Two electrons on a sphere, between two solvable couplings

Two electrons on the surface of a sphere in ℝ³ have H = −½(∇₁² + ∇₂²) + V, with V = 25/r along the chord r, for unit radius. For a radius of 25 bohr the energy is E/625 hartree. E is the lowest level of symmetry ¹Fᵉ, whose states are functions of r times (ζ₁z₂ − ζ₂z₁)(ζ₁² − ζ₂²), with ζ = x + iy.

Bounds are rounded outwards (lower ones down, upper ones up), and λ's fraction of the way between the solvable couplings is rounded down. Relative errors come from the printed numbers.

Write the state as f(r) times the free state with orbital momenta 1 and 3. On f, H = 7 + K + V, and means ⟨…⟩ have the weight r⁵(4 − r²)² on [0, 2]. Here Krᵏ = ¼k(k + 10) rᵏ − k(k + 4) rᵏ⁻². With V = λ/r and ε = E − 7, f = Σcₖrᵏ needs k(k + 4)cₖ = λcₖ₋₁ + [¼(k − 2)(k + 8) − ε]cₖ₋₂, with c₀ = 1.

To end at degree 4 the series needs ε = 14, and then c₁ = (1/5)λ, c₂ = −7/6 + (1/60)λ², c₃ = −(41/252)λ + (1/1260)λ³, c₄ = 7/24 − (373/40320)λ² + (1/40320)λ⁴ and c₅ = (991/45360)λ − (509/1814400)λ³ + (1/1814400)λ⁵. The largest zero of c₅, λ² = 509/2 + √(100521/4), λ ≈ 20.32302, gives the nodeless ground state f ≈ 1 + 4.065r + 5.717r² + 3.355r³ + 0.7017r⁴.

To end at degree 5 the series needs ε = 75/4, and then c₁ = (1/5)λ, c₂ = −25/16 + (1/60)λ², c₃ = −(127/560)λ + (1/1260)λ³, c₄ = 1275/2048 − (123/8960)λ² + (1/40320)λ⁴, c₅ = (63643/1075200)λ − (187/403200)λ³ + (1/1814400)λ⁵ and c₆ = −1615/32768 + (133753/64512000)λ² − (67/6912000)λ⁴ + (1/108864000)λ⁶. The largest zero of c₆, λ ≈ 27.78166, gives likewise f ≈ 1 + 5.556r + 11.30r² + 10.72r³ + 4.802r⁴ + 0.8210r⁵.

ε(λ) is concave, being a minimum of linear functions, and λ = 25 lies at least 0.62705 of the way from 20.32302 to 27.78166, so ε ≥ 14 + 0.62705 × 19/4 ≥ 16.978. The two exact states, used as trial states, give the tangents 14 + 4.67698 × 0.645562 ≤ 17.0193 and 75/4 − 2.78166 × 0.629081 ≤ 17.0002, whose slopes are their means of 1/r.

At λ = 25 itself, take ε = 16.91, the best from a scan, and stop at degree 5, working with exact coefficients and rounding only for display:
f ≈ 1 + 5r + 9.0075r² + 7.3518r³ + 2.6726r⁴ + 0.31502r⁵
(K + V − 16.91)f ≈ 0.09828r⁴ + 0.5796r⁵.
Both are positive, so Barta gives ε ≥ 16.91.
With 17.72 and degree 4:
f ≈ 1 + 5r + 8.94r² + 7.0786r³ + 2.2559r⁴
(K + V − 17.72)f ≈ −0.01974r³ − 8.392r⁴.
Their signs differ everywhere, so the mean energy is lower and ε ≤ 17.72.

⟨Krᵏ⟩ = 0 and ⟨r⟩ = 320/231 give ⟨r²⟩ = 2, ⟨r³⟩ = 1280/429, ⟨r⁴⟩ = 32/7, ⟨r⁵⟩ = 1024/143, ⟨r⁶⟩ = 80/7, ⟨r⁷⟩ = 4096/221 and ⟨r⁸⟩ = 640/21, and so on. So Barta's unrounded f has ⟨f²⟩ ≈ 4779.4, mean 16.91 + 0.08267194 and variance 0.0004348. The series ends at degree 6 with one change of sign at λ ≈ 23.15, where the second level is therefore at least 24, and it rises with λ, so Temple subtracts 0.0004348/(24 − 16.99267194).

Against the estimate ε ≈ 16.99261978 from 14 powers:
method | ε | relative error
chord | ≥ 16.978 | 0.086%
series of degree 5 | ≥ 16.91 | 0.49%
Temple | ≥ 16.9926098 | 5.9×10⁻⁵%
better tangent | ≤ 17.0002 | 0.045%
series of degree 4 | ≤ 17.72 | 4.3%
mean of Barta's f | ≤ 16.992672 | 0.00031%
Hence 23.9926098 ≤ E ≤ 23.992672.